Testing whether energies add for a quadratic-plus-quartic potential on the half-line

(a) A particle on the half-line x > 0, with ψ(0) = 0, has H = −d²/dx² + V with V = 9x⁴ + x²/4 (ħ²/2m = 1). E₀ is its lowest energy. Writing ψ = xf(x) makes f a radial function in 3 dimensions, with ∇²f = f″ + 2f′/x and weight x². Let e₁ and e₂ be the corresponding energies with V replaced by V₁ = 9x⁴ and by V₂ = x²/4. Prove or refute the claim E₀ ≥ e₁ + e₂.
(b) As in (a), with V = 9x⁴ + 9x², V₁ = 9x² and V₂ = 9x⁴.

Bounds are rounded outwards (lower ones down, upper ones up). Percentages and bounds on e₁ + e₂ come from the rounded numbers as printed.

(a) Adding the two Hamiltonians counts the kinetic energy twice, so the claim is not automatic. For real W(x), integrating ‖f′ + Wf‖² by parts gives H = A†A + U, with A = d/dx + W and U = V + div W − W², where div W = W′ + 2W/x (it is enough to treat f that vanish near x = 0). As A†A ≥ 0, H ≥ inf U, and a number lies under U if the difference can be written with no negative term.

For V₁. With W = bx² + ax, U = (9 − b²)x⁴ − 2abx³ − a²x² + 4bx + 3a, and inf U is largest near a = 2.48 and b = 1.06. For W = 13x²/12 + 5x/2,
  div W = 13x/3 + 15/2 and W² = 169x⁴/144 + 65x³/12 + 25x²/4
  U = 1127x⁴/144 − 65x³/12 − 25x²/4 + 13x/3 + 15/2
  U − 59/8 = x(x − 4/5)²(1127x/144 + 1279/180) + (11/100)(x − 1)² + 13x/2250 + 3/200 ≥ 0
so e₁ ≥ 59/8 > 7.37.

For V₂. With W = ax, U = (1/4 − a²)x² + 3a, and inf U is largest near a = 0.500. For W = x/2,
  div W = 3/2 and W² = x²/4
  U = 3/2
so e₂ ≥ 3/2 = 1.5.

For V. The state f = e^(−ax²/2) has ⟨xⁿ⁺²⟩/⟨xⁿ⟩ = (n + 3)/(2a), and kinetic energy 3a/2. So ⟨H⟩ = 3a/2 + 135/(4a²) + 3/(8a), which has a minimum near a = 3.58, and a = 4 gives E₀ ≤ 6 + 135/64 + 3/32 = 525/64 < 8.21.

So E₀ ≤ 8.21 < 8.87 ≤ e₁ + e₂, and the claim is false. Numerically (uncertified) e₁ ≈ 7.904, e₂ ≈ 1.500 and E₀ ≈ 8.012, so the sum is off by 17% of the zero-point energy.

(b) For V₁. With W = ax, U = (9 − a²)x² + 3a, and inf U is largest near a = 3.00. For W = 3x,
  div W = 9 and W² = 9x²
  U = 9
so e₁ ≥ 9.

For V₂. With W = ax, U = 9x⁴ − a²x² + 3a, and inf U is largest near a = 3.00. For W = 3x,
  div W = 9 and W² = 9x²
  U = 9x⁴ − 9x² + 9
  U − 27/4 = 9x⁴ − 9x² + 9/4 = 9(x² − 1/2)² ≥ 0
so e₂ ≥ 27/4 = 6.75.

For V. The state f = e^(−ax²/2) has ⟨xⁿ⁺²⟩/⟨xⁿ⟩ = (n + 3)/(2a), and kinetic energy 3a/2. So ⟨H⟩ = 3a/2 + 135/(4a²) + 27/(2a), which has a minimum near a = 4.39, and a = 4 gives E₀ ≤ 6 + 135/64 + 27/8 = 735/64 < 11.49.

So E₀ ≤ 11.49 < 15.75 ≤ e₁ + e₂, and the claim is false. Numerically (uncertified) e₁ ≈ 9.000, e₂ ≈ 7.904 and E₀ ≈ 11.373, so the sum is off by 49% of the zero-point energy.